Partition function of an Ising spin glass on a preferential-attachment graph

Spins σ = ±1 on sites a to j have H = −ΣJσσ′ over 16 bonds.
J = 1: ac, ad, cf, cg, de, gh
J = −1: bd, bg, bj
J = 2: bf, bh, ci, cj
J = −2: ai, bc, be
Bound ln Z at kT = 3.

Bounds are rounded outwards (lower ones down, upper ones up), and the gaps between them come from the printed numbers.

As a trial state, keep only the tree ai, bc, be, bf, bh, cg, ci, cj, de. Correlations multiply along it, with t₁ = tanh(1/3) = 0.3215 and t₂ = tanh(2/3) = 0.5828, so the other bonds' J⟨σσ⟩ are: ac via i, −t₂²; ad via icbe, −t₁t₂⁴; bd via e, t₁t₂; bg via c, t₁t₂; bj via c, t₂²; cf via b, −t₂²; gh via cb, −t₁t₂². Gibbs–Bogoliubov adds (2t₁t₂ − t₂² − t₁t₂² − t₁t₂⁴)/T to 10 ln 2 + 7 ln cosh(2/3) + 2 ln cosh(1/3), so ln Z ≥ 8.455. Retuning the tree's correlations gives 8.535, with bf moving most, to 0.42.

If a random tree contains each bond with probability ρ, then H is the mean of tree models with couplings J/ρ, and convexity bounds ln Z from above. With the two trees
ac, ai, bc, bd, be, bg, bj, cf, gh
ad, bc, be, bf, bh, cg, ci, cj, de
equally likely, ln Z ≤ 10 ln 2 + (13/2) ln cosh(2/3) + (5/2) ln cosh(4/3) ≤ 10.049. Weighting all spanning trees by Π|J| makes ρ = |J| times the effective resistance: it runs from 176/447 on ac to about 0.77 on be. The unrounded values give 9.938.

Any n sites can hold Σρ ≤ n − 1, and within that limit the best ρ evens out |J|/ρ. Taking the densest part each time, and then contracting it, gives the bonds among b, c, f, j, with Σ|J| = 8 for three tree bonds; then the rest, with Σ|J| = 15 for six tree bonds. So ln Z ≤ 10 ln 2 + 3 ln cosh(8/9) + 6 ln cosh(5/6) ≤ 9.867, whatever the signs.

Splitting Z by the relative signs of some spins merges them into one, which feels the sum of their fields. Each line bounds one branch's ln Z with its own best ρ, after any constant ΣJσσ′/T among the merged spins.
b = c: field a − d − 2e + 3f + 2h + 2i + j; −2/3 + 9 ln 2 + ln cosh(1) + 4 ln cosh(5/6) + ln cosh(2/3) + 2 ln cosh(1/3) ≤ 7.5749
b = −c: field −a − d − 2e + f − 2g + 2h − 2i − 3j; 2/3 + 9 ln 2 + ln cosh(1) + 6 ln cosh(5/6) + ln cosh(1/3) ≤ 9.2725
b = c = a: field −2e + 3f + 2h + j; −1/3 + 8 ln 2 + ln cosh(1) + 2 ln cosh(2/3) + 3 ln cosh(1/3) ≤ 6.2243
b = c = −a: field −2d − 2e + 3f + 2h + 4i + j; −1 + 8 ln 2 + ln cosh(4/3) + ln cosh(1) + 2 ln cosh(5/6) + ln cosh(2/3) + 2 ln cosh(1/3) ≤ 6.6294
b = −c = a: field −2e + f − 2g + 2h − 4i − 3j; 1/3 + 8 ln 2 + ln cosh(4/3) + ln cosh(1) + 2 ln cosh(5/6) + ln cosh(2/3) + 2 ln cosh(1/3) ≤ 7.9627
b = −c = −a: field −2d − 2e + f − 2g + 2h − 3j; 1 + 8 ln 2 + ln cosh(1) + 4 ln cosh(5/6) + ln cosh(1/3) ≤ 8.2863
The table sums Z over these branches and those of further splits, giving each its own retuned tree for the lower bound. The spins are picked greedily for the upper bound, in an untimed search. Gaps are relative to ln Z − 10 ln 2, which by enumeration is 1.813.
spins merged | ln Z ≥ | ln Z ≤ | gap | time
bc | 8.601 | 9.441 | 46% | 0.08 s
bca | 8.710 | 9.000 | 16% | 0.09 s
bcag | 8.734 | 8.776 | 2.3% | 0.1 s
bcagd | 8.744 | 8.745 | 0.055% | 0.05 s

Of six rings of 3 bonds, aci, bcf and bgh are frustrated; of five rings of 4 bonds, bcgh, bfcg and bfcj are frustrated. Enumeration gives the levels −15 (×6), −13 (×22), −11 (×24), −9 (×34), … and ln Z = 8.744. Bethe's choice ρ = 1 gives 8.875, which the bounds already show to be too high. At other temperatures, without branching, ln Z is bounded as follows.
T | tree ≥ | exact | reweighted ≤
12 | 7.03 | 7.06 | 7.14
6 | 7.34 | 7.42 | 7.73
3/2 | 12.30 | 12.69 | 16.33
3/4 | 21.58 | 22.04 | 31.37